Casimir inequalities for a spin-½ Heisenberg strip with three sites, seven squares and seven pentagons per cell

Each cell n ∈ ℤ has spins aₙ, bₙ and cₙ of length ½ (ħ = 1), and

H = Σₙ [4 (aₙ·cₙ + aₙ·aₙ₊₁ + cₙ·cₙ₊₁ + aₙ·bₙ₊₁ + bₙ·cₙ₊₁ + cₙ·aₙ₊₂) + 3 bₙ·bₙ₊₁].

Bound the ground-state energy per cell, e, in exact rationals by adding angular momenta.

Bounds and percentage ranges are rounded outwards (lower ends down, upper ends up). The gap and percentages come from the printed bounds.

Averaged over n, let x = ⟨aₙ·cₙ⟩, y = ⟨aₙ·aₙ₊₁ + cₙ·cₙ₊₁⟩/2, z = ⟨aₙ·bₙ₊₁ + bₙ·cₙ₊₁⟩/2, u = ⟨bₙ·bₙ₊₁⟩ and v = ⟨cₙ·aₙ₊₂⟩, so that e = 4x + 8y + 8z + 3u + 4v. A block here is two groups of spins, with one coupling inside each and one between them. The pairs in a group of total length A add up to [A(A + 1) − Σs(s + 1)]/2, and groups of lengths A ≥ B have a scalar product in [−B(A + 1), AB]. A block's lowest level, averaged over its images under the lattice's symmetries, is a linear inequality on the means, and a linear program combines these.

Single bonds give x ≥ −3/4, y ≥ −3/4, z ≥ −3/4, u ≥ −3/4 and v ≥ −3/4, so e ≥ −3 − 6 − 6 − 9/4 − 3 = −81/4 = −20.25.

Blocks of three spins:
- a₁·(c₁ + b₂) ≥ −½×(1 + 1), so x + z ≥ −1 (the last optimum had −3/2).
- a₂·(a₁ + a₃) ≥ −½×(1 + 1), so y ≥ −1/2 (was −3/4).
- a₃·(c₁ + a₂) ≥ −½×(1 + 1), so y + v ≥ −1 (was −3/2).
- b₂·(a₁ + c₃) ≥ −½×(1 + 1), so z ≥ −1/2 (was −3/4).
- b₂·(b₁ + b₃) ≥ −½×(1 + 1), so u ≥ −1/2 (was −3/4).
Then e = 4(x + z) + 4y + 4(y + v) + 4z + 3u ≥ −4 − 2 − 4 − 2 − 3/2 = −27/2 = −13.5. An optimal point is x = −1/2, y = −1/2, z = −1/2, u = −1/2, v = −1/2.

Blocks of four spins:
- a₂·(a₁ + c₂ + a₃) ≥ −½×(3/2 + 1), so x + 2y ≥ −5/4 (was −3/2).
- c₂·(b₁ + a₂ + a₄) ≥ −½×(3/2 + 1), so x + z + v ≥ −5/4 (was −3/2).
- c₂·(b₁ + c₁ + a₄) ≥ −½×(3/2 + 1), so y + z + v ≥ −5/4 (was −3/2).
- b₂·(a₁ + b₁ + b₃) ≥ −½×(3/2 + 1), so z + 2u ≥ −5/4 (was −3/2).
- b₂·(a₁ + b₁ + c₃) ≥ −½×(3/2 + 1), so 2z + u ≥ −5/4 (was −3/2).
Then e = (8/3)(x + 2y) + (4/3)(x + z + v) + (8/3)(y + z + v) + (2/3)(z + 2u) + (5/3)(2z + u) ≥ −10/3 − 5/3 − 10/3 − 5/6 − 25/12 = −45/4 = −11.25. An optimal point is x = −5/12, y = −5/12, z = −5/12, u = −5/12, v = −5/12.

Blocks of five spins:
- a₂·(a₁ + c₂ + a₃ + b₃) ≥ −½×(2 + 1), so x + 2y + z ≥ −3/2 (was −5/3).
- c₂·(b₁ + c₁ + a₂ + a₄) ≥ −½×(2 + 1), so x + y + z + v ≥ −3/2 (was −5/3).
- c₂·(c₁ + a₂ + c₃ + a₄) ≥ −½×(2 + 1), so x + 2y + v ≥ −3/2 (was −5/3).
- c₂·(b₁ + c₁ + c₃ + a₄) ≥ −½×(2 + 1), so 2y + z + v ≥ −3/2 (was −5/3).
- b₂·(a₁ + b₁ + b₃ + c₃) ≥ −½×(2 + 1), so z + u ≥ −3/4 (was −5/6).
Then e = (5/4)(x + 2y + z) + (5/2)(x + y + z + v) + (1/4)(x + 2y + v) + (5/4)(2y + z + v) + 3(z + u) ≥ −15/8 − 15/4 − 3/8 − 15/8 − 9/4 = −81/8 = −10.125. An optimal point is x = −3/8, y = −3/8, z = −3/8, u = −3/8, v = −3/8.

Blocks of six spins:
- c₂·(b₁ + c₁ + a₂ + c₃ + a₄) ≥ −½×(5/2 + 1), so x + 2y + z + v ≥ −7/4 (was −15/8).
Then e = 4(x + 2y + z + v) + 2(z + u) + (2z + u) ≥ −7 − 3/2 − 5/4 = −39/4 = −9.75. An optimal point is x = −1/4, y = −1/4, z = −1/2, u = −1/4, v = −1/2.

All two-group blocks of up to six among nine consecutive spins (ordered a₁, b₁, c₁, a₂, …), with 16 unknowns, give e ≥ −8.8231 from 15 inequalities, a separate certificate that is not printed.

From above, take products of blocks in which two groups at full length are coupled to their least total spin. The projection theorem gives the moments, and a bond between blocks has their product. Periods of 1, 2 and 3 cells were searched.
- Single spins, repeated every two cells: point a₁, b₁, c₂ up and c₁, a₂, b₂ down. Then x = −1/4, y = −1/4, z = (−2×1/4 + 2×1/4)/4 = 0, u = −1/4 and v = −1/4, so e ≤ −19/4 = −4.75.
- Pairs, repeated every two cells: couple b₁ with b₂ to a singlet, so that ⟨b₁·b₂⟩ = −3/4; point a₁, c₂ up and c₁, a₂ down. Then x = −1/4, y = −1/4, z = 0, u = (−3/4 + 0)/2 = −3/8 and v = −1/4, so e ≤ −41/8 = −5.125.
- Up to four spins, repeated every two cells: couple a₁ with a₂ to a singlet, so that ⟨a₁·a₂⟩ = −3/4; couple b₁ + c₃ (spin 1) with b₂ + c₂ (spin 1) to a singlet, so that, for example, ⟨b₁·b₂⟩ = −1/2. Then x = 0, y = (−3/4 + 2×0 − 1/2)/4 = −5/16, z = (2×0 − 2×1/2)/4 = −1/4, u = (−1/2 + 0)/2 = −1/4 and v = 0, so e ≤ −21/4 = −5.25.

Numerically, locally translation-invariant density matrices on 11 spins certify e ≥ −8.367 (1 s for the best cluster tried), and a matrix-product state of bond dimension 32 certifies e ≤ −7.759 (1 s). The gap between the rational bounds −8.8231 (from all two-group blocks) and −21/4 is 3.57, about 46% of |e| ≈ 7.759. By the numerical bounds, the rational lower bound's own error is 12 to 30% of that gap.

The matrix-product state has x = −0.2381, y = −0.3128, z = −0.2497, u = −0.3342 and v = −0.3262 (uncertified). Its excess over −39/4, which includes its own error, is the sum of each inequality's slack times its multiplier:

inequality | slack | multiplier | product
x + 2y + z + v ≥ −7/4 | 0.3104 | 4 | 1.2416
z + u ≥ −3/4 | 0.1661 | 2 | 0.3322
2z + u ≥ −5/4 | 0.4164 | 1 | 0.4164

These products, from the rounded means, add up to 1.9902.

With coupling J on the x, y, z and v bonds, e = Jx + 2Jy + 2Jz + 3u + Jv. Leaving out the uncoupled pairs, the inequalities above give:

J | optimal x, y, z, u, v | e ≥
0 to 3 | −1/4, −1/4, −1/4, −1/2, −3/4 | −3/2 − 2J
3 to 12 | −1/4, −1/4, −1/2, −1/4, −1/2 | −3/4 − (9/4)J